Single positivity conditions for spinless fermions on a graph of six sites and eight bonds

The c are fermion operators, and n = c†c. There are N particles. Enclose the lowest eigenvalue E₀ of
  (a) H = 4n₁n₂ + 3n₂n₃ + 3n₂n₄ + 3n₂n₅ + 3n₃n₄ + 3n₃n₅ + 3n₄n₅ + 4n₅n₆ + (c†₁c₂ + c†₂c₃ − c†₂c₄ − c†₂c₅ + c†₃c₄ + c†₃c₅ − c†₄c₅ + c†₅c₆ + h.c.); N = 2
  (b) H = 2n₁n₂ + 8n₂n₃ + 8n₂n₄ + 2n₂n₅ + 8n₃n₄ + 2n₃n₅ + 2n₄n₅ + 8n₅n₆ − (c†₁c₂ + c†₂c₃ + c†₂c₄ + c†₂c₅ + c†₃c₄ + c†₃c₅ + c†₄c₅ + c†₅c₆ + h.c.); N = 2

Bounds are rounded outwards (lower ones down, upper ones up). Percentages come from the rounded numbers as printed.

(a) H is unchanged by complex conjugation and the site permutation (1 6)(2 5). Average the ground state over the group that these generate, and write ≃ between operators that then have equal means. Then H ≃ 4c†₁c₂ + 4c†₂c₃ − 4c†₂c₄ − 2c†₂c₅ + 2c†₃c₄ + 8n₁n₂ + 6n₂n₃ + 6n₂n₄ + 3n₂n₅ + 3n₃n₄. The aim is to write this as a constant plus positive multiples of operators P with ⟨P⟩ ≥ 0. Below, |A|² is A†A. The standard conditions D, Q and G are A†A for A made of cc, c†c† and c†c, while T1 and T2 are A†A + AA† for ccc and c†cc.

With inequalities on single sites and bonds, the operators are
  P₁ = 2 − Σn ≃ 2 − 2n₁ − 2n₂ − n₃ − n₄ (mean 0)
  P₂ = n₁n₂ (D)
  P₃ = |3n₁(1 − n₂) + c†₁c₂|² = 9n₁ + n₂ − 10n₁n₂ + (3c†₁c₂ + h.c.) ≃ 9n₁ + n₂ + 6c†₁c₂ − 10n₁n₂
  P₄ = n₂n₃ (D)
  P₅ = |n₂(1 − n₃) + c†₂c₃|² = n₂ + n₃ − 2n₂n₃ + (c†₂c₃ + h.c.) ≃ n₂ + n₃ + 2c†₂c₃ − 2n₂n₃
  P₆ = n₂n₄ (D)
  P₇ = |n₂(1 − n₄) − c†₂c₄|² = n₂ + n₄ − 2n₂n₄ − (c†₂c₄ + h.c.) ≃ n₂ + n₄ − 2c†₂c₄ − 2n₂n₄
  P₈ = n₂n₅ (D)
  P₉ = (1 − n₂)(1 − n₅) = 1 − n₂ − n₅ + n₂n₅ ≃ 1 − 2n₂ + n₂n₅ (Q)
  P₁₀ = |n₂(1 − n₅) − c†₂c₅|² = n₂ + n₅ − 2n₂n₅ − (c†₂c₅ + h.c.) ≃ 2n₂ − 2c†₂c₅ − 2n₂n₅
  P₁₁ = n₃n₄ (D)
  P₁₂ = |n₃(1 − n₄) + c†₃c₄|² = n₃ + n₄ − 2n₃n₄ + (c†₃c₄ + h.c.) ≃ n₃ + n₄ + 2c†₃c₄ − 2n₃n₄
Then 3H ≃ 9P₁ + 44P₂ + 2P₃ + 30P₄ + 6P₅ + 30P₆ + 6P₇ + 14P₈ + P₉ + 3P₁₀ + 15P₁₁ + 3P₁₂ − 19, so E₀ ≥ −19/3 ≥ −6.3334.

Allowing triangles and tetrahedra too, the new operators are
  P₁₃ = |n₁(1 − n₂) + c†₁c₂|² = n₁ + n₂ − 2n₁n₂ + (c†₁c₂ + h.c.) ≃ n₁ + n₂ + 2c†₁c₂ − 2n₁n₂
  P₁₄ = |c₂ + c₃ + c₄ − c₅|² = n₂ + n₃ + n₄ + n₅ + (c†₂c₃ + c†₂c₄ − c†₂c₅ + c†₃c₄ − c†₃c₅ − c†₄c₅ + h.c.) ≃ 2n₂ + n₃ + n₄ − 2c†₂c₅ + 2c†₃c₄
  P₁₅ = |c₂ + c₃ − c₄ + c₅|² = n₂ + n₃ + n₄ + n₅ + (c†₂c₃ − c†₂c₄ + c†₂c₅ − c†₃c₄ + c†₃c₅ − c†₄c₅ + h.c.) ≃ 2n₂ + n₃ + n₄ + 4c†₂c₃ − 4c†₂c₄ + 2c†₂c₅ − 2c†₃c₄
  P₁₆ = |c₂ + c₃ − 2c₄ + c₅|² = n₂ + n₃ + 4n₄ + n₅ + (c†₂c₃ − 2c†₂c₄ + c†₂c₅ − 2c†₃c₄ + c†₃c₅ − 2c†₄c₅ + h.c.) ≃ 2n₂ + n₃ + 4n₄ + 4c†₂c₃ − 8c†₂c₄ + 2c†₂c₅ − 4c†₃c₄
  P₁₇ = |c₂ + 2c₃ − c₄ + c₅|² = n₂ + 4n₃ + n₄ + n₅ + (2c†₂c₃ − c†₂c₄ + c†₂c₅ − 2c†₃c₄ + 2c†₃c₅ − c†₄c₅ + h.c.) ≃ 2n₂ + 4n₃ + n₄ + 8c†₂c₃ − 4c†₂c₄ + 2c†₂c₅ − 4c†₃c₄
  P₁₈ = (n₂ + n₃ + n₄ + n₅ − 1)(n₂ + n₃ + n₄ + n₅ − 2) = 2 − 2n₂ − 2n₃ − 2n₄ − 2n₅ + 2n₂n₃ + 2n₂n₄ + 2n₂n₅ + 2n₃n₄ + 2n₃n₅ + 2n₄n₅ ≃ 2 − 4n₂ − 2n₃ − 2n₄ + 4n₂n₃ + 4n₂n₄ + 2n₂n₅ + 2n₃n₄ (consecutive integers)
Then 10H ≃ 10P₁ + 120P₂ + 8P₄ + 8P₆ + 4P₈ + 12P₁₁ + 4P₁₂ + 20P₁₃ + 18P₁₄ + 4P₁₅ + 2P₁₆ + 2P₁₇ + 13P₁₈ − 46, so E₀ ≥ −23/5 = −4.6.

For an upper bound, take the state (unnormalized; a ket lists its sites' occupations, and its own creation operators stand in the order of those sites):
  |110000⟩ − 2|101000⟩ + 2|100100⟩ + 3|100010⟩ − 2|100001⟩ − |010010⟩ + 3|010001⟩ − 2|001001⟩ + 2|000101⟩ + |000011⟩ on sites 1, 2, 3, 4, 5 and 6, with ⟨c†₁c₂⟩ = ⟨c†₅c₆⟩ = −9/41, ⟨c†₂c₃⟩ = ⟨c†₃c₄⟩ = ⟨c†₃c₅⟩ = −8/41, ⟨c†₂c₄⟩ = ⟨c†₄c₅⟩ = 8/41, ⟨c†₂c₅⟩ = 6/41, ⟨n₁n₂⟩ = ⟨n₂n₅⟩ = ⟨n₅n₆⟩ = 1/41, ⟨n₂n₃⟩ = ⟨n₂n₄⟩ = ⟨n₃n₄⟩ = ⟨n₃n₅⟩ = ⟨n₄n₅⟩ = 0
This gives 4·(−9/41) + 6·(−8/41) − 4·(8/41) − 2·(6/41) = −128/41 from the hopping and 11·(1/41) = 11/41 from the interaction. So ⟨H⟩ = −117/41 ≤ −2.8536.

Hence −4.6 ≤ E₀ ≤ −2.8536, a gap of 56% of the energy that the trial state gains by hopping (3.122). Numerically (uncertified) E₀ ≈ −3.0317, so the lower bound has 90% of the slack.

(b) H is unchanged by complex conjugation and the site permutation (3 4). Average the ground state over the group that these generate, and write ≃ between operators that then have equal means. Then H ≃ −2c†₁c₂ − 4c†₂c₃ − 2c†₂c₅ − 2c†₃c₄ − 4c†₃c₅ − 2c†₅c₆ + 2n₁n₂ + 16n₂n₃ + 2n₂n₅ + 8n₃n₄ + 4n₃n₅ + 8n₅n₆.

With inequalities on single sites and bonds, the operators are
  P₁ = 2 − Σn ≃ 2 − n₁ − n₂ − 2n₃ − n₅ − n₆ (mean 0)
  P₂ = n₁n₂ (D)
  P₃ = |3n₁(1 − n₂) − c†₁c₂|² = 9n₁ + n₂ − 10n₁n₂ − (3c†₁c₂ + h.c.) ≃ 9n₁ + n₂ − 6c†₁c₂ − 10n₁n₂
  P₄ = n₂n₃ (D)
  P₅ = |n₂(1 − n₃) − c†₂c₃|² = n₂ + n₃ − 2n₂n₃ − (c†₂c₃ + h.c.) ≃ n₂ + n₃ − 2c†₂c₃ − 2n₂n₃
  P₆ = n₂n₅ (D)
  P₇ = (1 − n₂)(1 − n₅) = 1 − n₂ − n₅ + n₂n₅ (Q)
  P₈ = |n₂(1 − n₅) − c†₂c₅|² = n₂ + n₅ − 2n₂n₅ − (c†₂c₅ + h.c.) ≃ n₂ + n₅ − 2c†₂c₅ − 2n₂n₅
  P₉ = n₃n₄ (D)
  P₁₀ = |n₃(1 − n₄) − c†₃c₄|² = n₃ + n₄ − 2n₃n₄ − (c†₃c₄ + h.c.) ≃ 2n₃ − 2c†₃c₄ − 2n₃n₄
  P₁₁ = n₃n₅ (D)
  P₁₂ = |n₃(1 − n₅) − c†₃c₅|² = n₃ + n₅ − 2n₃n₅ − (c†₃c₅ + h.c.) ≃ n₃ + n₅ − 2c†₃c₅ − 2n₃n₅
  P₁₃ = n₅n₆ (D)
  P₁₄ = |n₅(1 − n₆) − 3c†₅c₆|² = n₅ + 9n₆ − 10n₅n₆ − (3c†₅c₆ + h.c.) ≃ n₅ + 9n₆ − 6c†₅c₆ − 10n₅n₆
Then 3H ≃ 9P₁ + 16P₂ + P₃ + 60P₄ + 6P₅ + 11P₆ + P₇ + 3P₈ + 30P₉ + 3P₁₀ + 24P₁₁ + 6P₁₂ + 34P₁₃ + P₁₄ − 19, so E₀ ≥ −19/3 ≥ −6.3334.

Allowing triangles and tetrahedra too, the new operators are
  P₁₅ = |n₁(1 − n₂) − c†₁c₂|² = n₁ + n₂ − 2n₁n₂ − (c†₁c₂ + h.c.) ≃ n₁ + n₂ − 2c†₁c₂ − 2n₁n₂
  P₁₆ = |n₅(1 − n₆) − c†₅c₆|² = n₅ + n₆ − 2n₅n₆ − (c†₅c₆ + h.c.) ≃ n₅ + n₆ − 2c†₅c₆ − 2n₅n₆
  P₁₇ = |c†₂ + c†₃ + c†₄ + c†₅|² = 4 − n₂ − n₃ − n₄ − n₅ − (c†₂c₃ + c†₂c₄ + c†₂c₅ + c†₃c₄ + c†₃c₅ + c†₄c₅ + h.c.) ≃ 4 − n₂ − 2n₃ − n₅ − 4c†₂c₃ − 2c†₂c₅ − 2c†₃c₄ − 4c†₃c₅
  P₁₈ = |c₂ + c₃ − c₄ − c₅|² = n₂ + n₃ + n₄ + n₅ + (c†₂c₃ − c†₂c₄ − c†₂c₅ − c†₃c₄ − c†₃c₅ + c†₄c₅ + h.c.) ≃ n₂ + 2n₃ + n₅ − 2c†₂c₅ − 2c†₃c₄
  P₁₉ = |c₂ − c₃ − c₄ + c₅|² = n₂ + n₃ + n₄ + n₅ − (c†₂c₃ + c†₂c₄ − c†₂c₅ − c†₃c₄ + c†₃c₅ + c†₄c₅ + h.c.) ≃ n₂ + 2n₃ + n₅ − 4c†₂c₃ + 2c†₂c₅ + 2c†₃c₄ − 4c†₃c₅
  P₂₀ = |c₂ − c₃ − 2c₄ + c₅|² = n₂ + n₃ + 4n₄ + n₅ − (c†₂c₃ + 2c†₂c₄ − c†₂c₅ − 2c†₃c₄ + c†₃c₅ + 2c†₄c₅ + h.c.) ≃ n₂ + 5n₃ + n₅ − 6c†₂c₃ + 2c†₂c₅ + 4c†₃c₄ − 6c†₃c₅
  P₂₁ = (n₂ + n₃ + n₄ + n₅ − 1)(n₂ + n₃ + n₄ + n₅ − 2) = 2 − 2n₂ − 2n₃ − 2n₄ − 2n₅ + 2n₂n₃ + 2n₂n₄ + 2n₂n₅ + 2n₃n₄ + 2n₃n₅ + 2n₄n₅ ≃ 2 − 2n₂ − 4n₃ − 2n₅ + 4n₂n₃ + 2n₂n₅ + 2n₃n₄ + 4n₃n₅ (consecutive integers)
Then 20H ≃ 20P₁ + 80P₂ + 240P₄ + 136P₉ + 8P₁₀ + 200P₁₃ + 20P₁₅ + 20P₁₆ + 3P₁₇ + 30P₁₈ + 5P₁₉ + 8P₂₀ + 20P₂₁ − 92, so E₀ ≥ −23/5 = −4.6.

For an upper bound, take the state:
  3|110000⟩ + 4|101000⟩ + 4|100100⟩ + 5|100010⟩ + 3|100001⟩ + 2|010010⟩ + 4|010001⟩ + |001010⟩ + 3|001001⟩ + |000110⟩ + 3|000101⟩ + |000011⟩ on sites 1, 2, 3, 4, 5 and 6, with ⟨c†₁c₂⟩ = 11/58, ⟨c†₂c₃⟩ = ⟨c†₂c₄⟩ = ⟨c†₃c₄⟩ = 13/58, ⟨c†₂c₅⟩ = 19/116, ⟨c†₃c₅⟩ = ⟨c†₄c₅⟩ = 23/116, ⟨c†₅c₆⟩ = 1/4, ⟨n₁n₂⟩ = 9/116, ⟨n₂n₃⟩ = ⟨n₂n₄⟩ = ⟨n₃n₄⟩ = 0, ⟨n₂n₅⟩ = 1/29, ⟨n₃n₅⟩ = ⟨n₄n₅⟩ = ⟨n₅n₆⟩ = 1/116
This gives −2·(11/58) − 6·(13/58) − 2·(19/116) − 4·(23/116) − 2·(1/4) = −97/29 from the hopping and 2·(9/116) + 2·(1/29) + 12·(1/116) = 19/58 from the interaction. So ⟨H⟩ = −175/58 ≤ −3.0172.

Hence −4.6 ≤ E₀ ≤ −3.0172, a gap of 47% of the energy that the trial state gains by hopping (3.345). Numerically E₀ ≈ −3.0795, so the lower bound has 96% of the slack.